Conditions for an energy difference from 2-RDM bounds: one C–C π bond and two C–H σ bonds of acrylonitrile with its C2–C3 bond stretched to 1.65 Å

Acrylonitrile (C₃H₃N, SMILES C=CC#N, with its heavy atoms numbered from the left), with its C2–C3 bond stretched from 1.41 to 1.65 Å. Bond lengths in Å: C1–C2 1.33; C1–H6, C2–H7 1.08. We keep 6 electrons in 6 atom-centred combinations of RHF/6-31G orbitals, and freeze the other 22. They are 1 = sp(C2→H7), 2 = s(H7), 3 = sp(C1→H6), 4 = s(H6), 5 = p(C1), 6 = p(C2).

H = Σ h_pq E_pq + ½ Σ (pq|rs)(E_pq E_rs − δ_qr E_ps), where E_pq = a_p†a_q + b_p†b_q, and a and b annihilate up and down electrons. Our bounds are for this finite model, defined by these rounded integrals, with h_pq = h_qp, (pq|rs) = (qp|rs) = (rs|pq) and all others zero. All energies are in millihartree.
h11 = −2486, h22 = −1940, h33 = −2419, h44 = −1912, h55 = −2202, h66 = −2262, h12 = −429, h13 = −46, h14 = 20, h23 = 24, h24 = −15, h34 = −432, h56 = −99
(11|11) = 824, (11|22) = 502, (11|33) = 310, (11|44) = 231, (11|55) = 311, (11|66) = 617, (22|22) = 819, (22|33) = 232, (22|44) = 202, (22|55) = 227, (22|66) = 377, (33|33) = 810, (33|44) = 500, (33|55) = 611, (33|66) = 315, (44|44) = 823, (44|55) = 376, (44|66) = 228, (55|55) = 606, (55|66) = 328, (66|66) = 612
(12|12) = 13, (13|13) = 2, (15|15) = 2, (16|16) = 73, (26|26) = 4, (34|34) = 14, (35|35) = 68, (36|36) = 2, (45|45) = 4, (56|56) = 6
(11|12) = 1, (11|13) = −12, (11|14) = 6, (11|23) = −1, (11|24) = −3, (11|34) = −4, (11|56) = −21, (22|12) = 22, (22|13) = −7, (22|14) = 3, (22|23) = 1, (22|24) = −3, (22|34) = 1, (22|56) = −7, (33|12) = −5, (33|13) = −9, (33|23) = 6, (33|24) = −3, (33|56) = −20, (44|13) = −6, (44|14) = −2, (44|23) = 3, (44|24) = −3, (44|34) = 22, (44|56) = −7, (55|12) = −6, (55|13) = −2, (55|23) = 3, (55|24) = −2, (55|34) = −12, (55|56) = −13, (66|12) = −11, (66|13) = −4, (66|14) = 3, (66|23) = −1, (66|24) = −3, (66|34) = −5, (66|56) = −13
(12|13) = −1, (12|34) = 1, (12|56) = 1, (13|34) = −1, (13|56) = 2, (15|16) = −7, (15|35) = −3, (15|36) = 1, (16|26) = 3, (16|35) = 6, (16|36) = −4, (16|45) = 1, (16|46) = −2, (25|35) = −1, (26|35) = 1, (26|36) = −1, (34|56) = 1, (35|36) = −6, (35|45) = 3

Let Δ be the energy of the lowest triplet with 6 electrons less that of the lowest singlet with 6, which is a spin gap within these orbitals. The difference of two lower bounds only estimates Δ. A rigorous window takes each lower bound against the other state's upper bound, so its width is the sum of the two gaps. Which conditions narrow it? The variational 2-RDM (two-electron reduced density matrix) lower bound, or bootstrap, is a semidefinite program. Its unknowns are the one- and two-body moments (expectation values), and it minimizes ⟨H⟩ under conditions that the true state meets. The moments that it finds, the minimizer, need not be those of any state. They can be taken real, and averaged over spin rotations and the changes of orbitals' signs that leave H unchanged. For an open shell, averaging over rotations makes the program smaller but the bound weaker. We start with the sum rules ⟨N⟩ = 6, ⟨E_pq N⟩ = 6⟨E_pq⟩ and ⟨S²⟩ = 0 for the singlet, or ⟨N⟩ = 6, ⟨E_pq N⟩ = 6⟨E_pq⟩ and ⟨S²⟩ = 2 for the triplet, and with ⟨O†O⟩ ≥ 0 for every O that removes two electrons (the P condition), adds two (Q) or moves one (G). At each step we try further conditions, going on to larger ones, up to a limit, if none gains much. We shortlist them by their results, and from that list keep for both states the cheapest that narrows the window at least nine tenths as much as the best. Where a cost differs between the states we give the larger.

For orbital 1, say, α1 = a1†a1, β1 = b1†b1, α1′ = 1 − α1, n1 = E11, q1 = n1 − 1, S1 is its spin, and s1 projects on single occupation. Numbers are computed in floating point unless they are called proved. Proved bounds are rounded outwards. Unproved energies and gains can be off by 1 in their last digit, as we round them so that they add up. Working uses the printed numbers, an expectation value given without working uses the unrounded moments, and a 0 may be a small number rounded.

The upper bounds come from trial states. Their main configurations are given as the number of electrons in each orbital, with their weights rounded down.
With 6 electrons, the lowest singlet eigenvector is at −9611.190, with 111111 22.9%, 201111 11.6%, 112011 11.0%, 111102 5.8%, 110211 5.7%, 021111 5.4%.
With 6 electrons, the lowest triplet eigenvector is at −9413.544, with 111111 33.5%, 201111 16.3%, 112011 15.5%, 110211 8.6%, 021111 8.0%, 202011 7.2%.
They put Δ at 197.646.

Step 1. P, Q and G leave gaps of 4.741 and 12.319. So the difference of the two lower bounds has an error of −7.578, and the window on Δ has width 17.060.

We look at the singlet. We show a few of the moments, rounded, in units of 10⁻⁴. We mostly pick ones that differ a lot from the trial state's, or that a test below depends on.
moment | meaning | trial state | minimizer
S3·S5 | spin correlation of sp(C1→H6) and p(C1) | 177 | 277
S3·S6 | spin correlation of sp(C1→H6) and p(C2) | −188 | −277
S4·S5 | spin correlation of s(H6) and p(C1) | −190 | −284
S4·S6 | spin correlation of s(H6) and p(C2) | 178 | 282
S5·S6 | spin correlation of p(C1) and p(C2) | −5174 | −5232
E31 | an electron from sp(C2→H7) to sp(C1→H6) | 462 | 526
E51E61 | electrons from sp(C2→H7) to p(C1) and from sp(C2→H7) to p(C2) | 61 | 256
Against the trial state, the minimizer changes the terms of H that move no electrons by −8.57. Among the others, it saves most on moving an electron from sp(C2→H7) to sp(C1→H6) (−0.95).

To find the numbered tests, we scan thousands of simple inequalities at the minimizer, and pick a few that it breaks, favouring short ones with a large estimated gain.

Erdahl's T2 condition is ⟨O†O + OO†⟩ ≥ 0 for any sum O of products of a creator followed by two annihilators. The three-body terms cancel.
(1) This tests the spins and occupations of s(H7), p(C1) and p(C2) with the T2 operators u = b6†a5a6, v = b2†a2a5 and w = b4†a4a5, writing (u,v) for ⟨u†v + vu†⟩.
(u,u) = ⟨α5α6β6′ + α5′α6′β6⟩ = ⟨β6 + α5α6 − α5β6 − α6β6⟩ = 5254 + 1 − 3489 − 1765 = 1
(v,v) = ⟨α2β2′α5 + α2′β2α5′⟩ = ⟨β2 − α2β2 + α2α5 − β2α5⟩ = 4241 − 1341 + 2054 − 1867 = 3087
(w,w) = ⟨α4β4′α5 + α4′β4α5′⟩ = ⟨β4 − α4β4 + α4α5 − β4α5⟩ = 4313 − 1404 + 2004 − 2194 = 2719
(u,v) = ⟨a2†b6†b2a6⟩ = 188
(u,w) = ⟨a4†b6†b4a6⟩ = −188
(v,w) = ⟨−a2†b4†b2a4⟩ = −7
For O = 15u − v + w, (O,O) = 225(1) + 3087 + 2719 − 30(188) + 30(−188) − 2(−7) = −5235, which is impossible. The trial state gives 1784.

We look at the triplet.
moment | meaning | trial state | minimizer
S1·S2 | spin correlation of sp(C2→H7) and s(H7) | −4294 | −4507
S2·S5 | spin correlation of s(H7) and p(C1) | −105 | 57
S4·S6 | spin correlation of s(H6) and p(C2) | −101 | 58
S5·S6 | spin correlation of p(C1) and p(C2) | 2475 | 1980
E65 | an electron from p(C1) to p(C2) | 15 | 633
Against the trial state, the minimizer changes the terms of H that move no electrons by −16.82. Among the others, it saves most on moving an electron from p(C1) to p(C2) (−20.34).

(2) X = α1 + α2 − α5 takes integer values, so X(X − 1) ≥ 0.
⟨½X(X − 1)⟩ = ⟨α5 + α1α2 − α1α5 − α2α5⟩ = 4984 + 25 − 2882 − 2162 = −35, which is impossible. The trial state gives 12.8.

(3) This tests the spins and occupations of sp(C1→H6), s(H6) and p(C2) with the T2 operators u = a6†a3a4, v = b6†a3b4 and w = b6†b3a4.
(u,u) = ⟨α3α4α6′ + α3′α4′α6⟩ = ⟨α6 + α3α4 − α3α6 − α4α6⟩ = 5021 + 18 − 2844 − 2230 = −35, which is already impossible
(v,v) = ⟨α3β4β6′ + α3′β4′β6⟩ = ⟨β6 + α3β4 − α3β6 − β4β6⟩ = 5021 + 3039 − 2770 − 2230 = 3060
(w,w) = ⟨β3α4β6′ + β3′α4′β6⟩ = ⟨β6 + β3α4 − β3β6 − α4β6⟩ = 5021 + 3039 − 2844 − 2192 = 3024
(u,v) = ⟨a4†b6†b4a6⟩ = −39
(u,w) = ⟨a3†b6†b3a6⟩ = −74
(v,w) = ⟨−a3†b4†b3a4⟩ = −3022
For O = 2u + v + w, (O,O) = 4(−35) + 3060 + 3024 + 4(−39) + 4(−74) + 2(−3022) = −552, which is impossible. The trial state gives 46.

T1 is like T2, but for products of three annihilators. Three sets in braces give the orbitals for each of O's three factors. Doublet or quartet limits O to that spin. We can ask that a few orbitals have a positive reduced density matrix, with only the electron numbers and spins that the other orbitals can complete. Its higher moments are new unknowns, shared with any other condition on those orbitals.
A condition's cost is its number of Lagrange multipliers: one for an equation or inequality, and r(r + 1)/2 for each spin block with r rows, which makes 2034 for P, Q and G. Its gain is the rise in the bound when we add it and solve again.
To search for good orbitals for a type of condition, we estimate the gains of many choices for one state, solve with up to three of the most promising, and list the best for that state. Other candidates may just take the orbitals of a numbered test. In all we solve with 12 conditions, and list 8.
condition | cost | singlet's gain | triplet's gain | error | width
(3) alone | 1 | 0.010 | 2.190 | −5.398 | 14.860
(1) with any coefficients | 6 | 0.476 | 0.000 | −8.054 | 16.584
(2) for every choice of orbitals | 60 | 0.002 | 2.289 | −5.291 | 14.769
density matrix of {1,2,5} | 105 | 0.963 | 2.345 | −6.196 | 13.752
density matrix of {1,2,6} | 105 | 0.500 | 2.523 | −5.555 | 14.037
T2 on {2,4,6}†{5}{2,4,6} | 216 | 0.476 | 0.000 | −8.054 | 16.584
doublet T1 on {1,4}{2,3}{4,5,6} | 253 | 1.120 | 9.431 | +0.733 | 6.509
T1 on {1,4}{2,3}{4,5,6} | 308 | 1.606 | 9.431 | +0.247 | 6.023
We keep doublet T1 on {1,4}{2,3}{4,5,6}, and the gaps become 3.621 and 2.888.

Step 2. The singlet has the larger gap.
moment | meaning | trial state | minimizer
s6 | p(C2) singly occupied | 6932 | 6951
S2·S6 | spin correlation of s(H7) and p(C2) | −208 | −284
S3·S6 | spin correlation of sp(C1→H6) and p(C2) | −188 | −270
S4·S5 | spin correlation of s(H6) and p(C1) | −190 | −275
E31 | an electron from sp(C2→H7) to sp(C1→H6) | 462 | 506

The negative eigenvalues of the whole T1 matrix, over spin orbitals, add up to −718 in those units, with most weight on products of the orbitals 126 (9%), 345 (9%), 566 (5%) and 346 (5%). Those of T2 add up to −3911, led by 6†34 (3%), 5†12 (3%), 5†34 (2%) and 6†12 (2%).

(4) This tests the amplitude for moving two electrons from sp(C2→H7) and s(H7) to sp(C1→H6) and s(H6) with the T2 operators u = b6†a3a4 and v = b6†a1a2.
(u,u) = ⟨α3α4β6′ + α3′α4′β6⟩ = ⟨β6 + α3α4 − α3β6 − α4β6⟩ = 5263 + 6 − 3139 − 2129 = 1
(v,v) = ⟨α1α2β6′ + α1′α2′β6⟩ = ⟨β6 + α1α2 − α1β6 − α2β6⟩ = 5263 + 9 − 2885 − 2381 = 6
(u,v) = ⟨a3†a4†a2a1⟩ = −6
For O = 3u + 2v, (O,O) = 9(1) + 4(6) + 12(−6) = −39, which is impossible. The trial state gives 42. Mixing in 39/81 ≈ 48% of the trial state would repair it, so alone it can close at most that much of the gap.

(5) X = q5 + q6, the electrons in p(C1) and p(C2) less 2, takes integer values, so X² ≥ X.
⟨X⟩ = ⟨q5 + q6⟩ = −502 + 525 = 23
⟨X²⟩ = ⟨2 − s5 − s6 + 2 q5q6⟩ = 20000 − 6950 − 6951 + 2(−3048) = 3
⟨½X(X − 1)⟩ = ½(3) − ½(23) = −10, which is impossible. The trial state gives 5.6.

Braces limit O to some orbitals.
We solve with 19 conditions, and list 9.
condition | cost | singlet's gain | triplet's gain | error | width
(4) alone | 1 | 0.187 | 0.000 | +0.546 | 6.322
(4) with any coefficients | 3 | 0.190 | 0.000 | +0.543 | 6.319
(5) for every choice of orbitals | 15 | 0.109 | 0.011 | +0.635 | 6.389
density matrix of {5,6} | 15 | 0.109 | 0.011 | +0.635 | 6.389
T2 on {1,2} | 39 | 0.000 | 0.000 | +0.733 | 6.509
density matrix of {1,5,6} | 105 | 0.360 | 0.029 | +0.402 | 6.120
T1 on {2,5}{5,6}{1,2,4,5} | 238 | 1.200 | 0.081 | −0.386 | 5.228
quartet T2 on {2,3,4,5}†{3,5,6}{4,5,6} | 300 | 0.697 | 0.000 | +0.036 | 5.812
T1 on {1,2}{3,6}{1,2,4,5} | 355 | 0.500 | 0.624 | +0.857 | 5.385
We keep T1 on {2,5}{5,6}{1,2,4,5}, and the gaps become 2.421 and 2.807.

Step 3. The triplet has the larger gap.
moment | meaning | trial state | minimizer
S2·S3 | spin correlation of s(H7) and sp(C1→H6) | −2 | 58
S3·S5 | spin correlation of sp(C1→H6) and p(C1) | 348 | 475
S4·S5 | spin correlation of s(H6) and p(C1) | −380 | −530
E65 | an electron from p(C1) to p(C2) | 15 | 177
E65² | a pair from p(C1) to p(C2) | 2 | 59

(6) X = α1 + α2 + β3 + β4 + β5 − 2 takes integer values, so X(X − 1) ≥ 0.
⟨½X(X − 1)⟩ = ⟨3 − 2 α1 − 2 α2 − 2 β3 − 2 β4 − 2 β5 + α1α2 + α1β3 + α1β4 + α1β5 + α2β3 + α2β4 + α2β5 + β3β4 + β3β5 + β4β5⟩ = 30000 − 2(5702) − 2(4300) − 2(5580) − 2(4415) − 2(4996) + 29 + 3156 + 2532 + 2823 + 2402 + 1875 + 2165 + 25 + 2943 + 2030 = −6, which is impossible. The trial state gives 17.9. So alone it can close at most 6/23.9 ≈ 25% of the gap.

(7) This tests the amplitude for moving a pair from p(C1) to p(C2) with the T2 operators u = b1†a5b5, v = b1†a6b6 and w = b4†a5b5.
(u,u) = ⟨β1′α5β5 + β1α5′β5′⟩ = ⟨β1 − β1α5 − β1β5 + α5β5⟩ = 5702 − 2823 − 2878 + 28 = 29
(v,v) = ⟨β1′α6β6 + β1α6′β6′⟩ = ⟨β1 − β1α6 − β1β6 + α6β6⟩ = 5702 − 2703 − 3002 + 39 = 36
(w,w) = ⟨β4′α5β5 + β4α5′β5′⟩ = ⟨β4 − β4α5 − β4β5 + α5β5⟩ = 4415 − 2383 − 2030 + 28 = 30
(u,v) = ⟨a6†b6†b5a5⟩ = 30
(u,w) = ⟨b4†b1 − b4†b1α5 − b4†b1β5⟩ = −12 − 7 − 3 = −22
(v,w) = 0
For O = 4u − 3v + 2w, (O,O) = 16(29) + 9(36) + 4(30) − 24(30) + 16(−22) − 12(0) = −164, which is impossible. The trial state gives 20.

We solve with 21 conditions, and list 11.
condition | cost | singlet's gain | triplet's gain | error | width
(6) alone | 1 | 0.000 | 0.049 | −0.337 | 5.179
(7) alone | 1 | 0.000 | 0.024 | −0.362 | 5.204
T1 on {1,2}{1,4}{1,2,3} | 101 | 0.073 | 0.490 | +0.031 | 4.665
density matrix of {1,2,3} | 105 | 0.040 | 0.299 | −0.127 | 4.889
T1 on {3,5}{5,6}{1,3,4,6} | 281 | 0.573 | 0.189 | −0.770 | 4.466
quartet T2 on {1,2,3,4}†{3,5,6}{4,5,6} | 300 | 0.033 | 0.002 | −0.417 | 5.193
density matrices of {1,2,3}, {1,3,4} and {2,3,4} | 315 | 0.152 | 0.512 | −0.026 | 4.564
density matrices of {1,2,3}, {1,2,4}, {1,3,4} and {2,3,4} | 420 | 0.160 | 0.527 | −0.019 | 4.541
T1 on {2,6}{1,4,6}{2,3,5,6} | 606 | 0.526 | 0.820 | −0.092 | 3.882
quartet T2 on {1,2,3,4}†{1,4,5,6}{3,4,5,6} | 820 | 0.351 | 0.003 | −0.734 | 4.874
T1 on {1,2,3,5,6} | 875 | 0.968 | 0.932 | −0.422 | 3.328
We keep T1 on {1,2,3,5,6}, and the gaps become 1.453 and 1.875.

Step 4. The triplet has the larger gap.
moment | meaning | trial state | minimizer
S1·S6 | spin correlation of sp(C2→H7) and p(C2) | 369 | 474
S2·S6 | spin correlation of s(H7) and p(C2) | −404 | −530
S4·S5 | spin correlation of s(H6) and p(C1) | −380 | −472
E31 | an electron from sp(C2→H7) to sp(C1→H6) | 447 | 461
E65 | an electron from p(C1) to p(C2) | 15 | 126

T2′ extends T2 by letting each of its two squares add its own single annihilators, on any of the same orbitals, to O.
We solve with 24 conditions, and list 11.
condition | cost | singlet's gain | triplet's gain | error | width
T2 on {1,2} | 39 | 0.000 | 0.000 | −0.422 | 3.328
quartet T2 on {1,2,3,4,6}†{3,5}{4,5} | 120 | 0.008 | 0.028 | −0.402 | 3.292
T2′ on {2,3,4} | 606 | 0.001 | 0.101 | −0.322 | 3.226
doublet T1 on {1,3,4,5,6} | 820 | 0.678 | 0.104 | −0.996 | 2.546
density matrix of {2,3,4,5} | 860 | 0.656 | 0.473 | −0.605 | 2.199
T1 on {1,2,3,4,5} | 875 | 0.270 | 0.300 | −0.392 | 2.758
T1 on {3,5}{1,2,3,4,6}{1,2,3,4,6} | 1171 | 0.822 | 0.306 | −0.938 | 2.200
T2 on {1,2,3,4}†{3,5}{1,2,4,5} | 2236 | 0.037 | 0.576 | +0.117 | 2.715
T2 on {1,2,3,4} | 2380 | 0.065 | 0.285 | −0.202 | 2.978
all of T1 | 2695 | 1.027 | 0.473 | −0.976 | 1.828
T2′ on {1,2,3,4,5}†{3,4}{1,2,3,4,5} | 4725 | 0.450 | 0.787 | −0.085 | 2.091
We keep all of T1, and the gaps become 0.426 and 1.402. The window is narrower, but the two errors cancel less well than before.

For comparison, P, Q and G would leave 0.046 and 0.470 with all of T2′ at a cost of 30201.

For the member of the multiplet with Sz = S, which S₊ annihilates, instead of the average over rotations, P, Q and G alone would cost 5772 and leave an energy gap of 0.069 for the triplet.

For the conditions that we kept, the Lagrange multipliers write H as a constant plus terms with nonnegative expectation values (a sum-of-squares certificate, too long to print). Rounding them and the trial states, checking in exact arithmetic and rounding the result outwards proves −9611.617 ≤ E(singlet) ≤ −9611.190 and −9414.947 ≤ E(triplet) ≤ −9413.544.
So 196.243 ≤ Δ ≤ 198.073.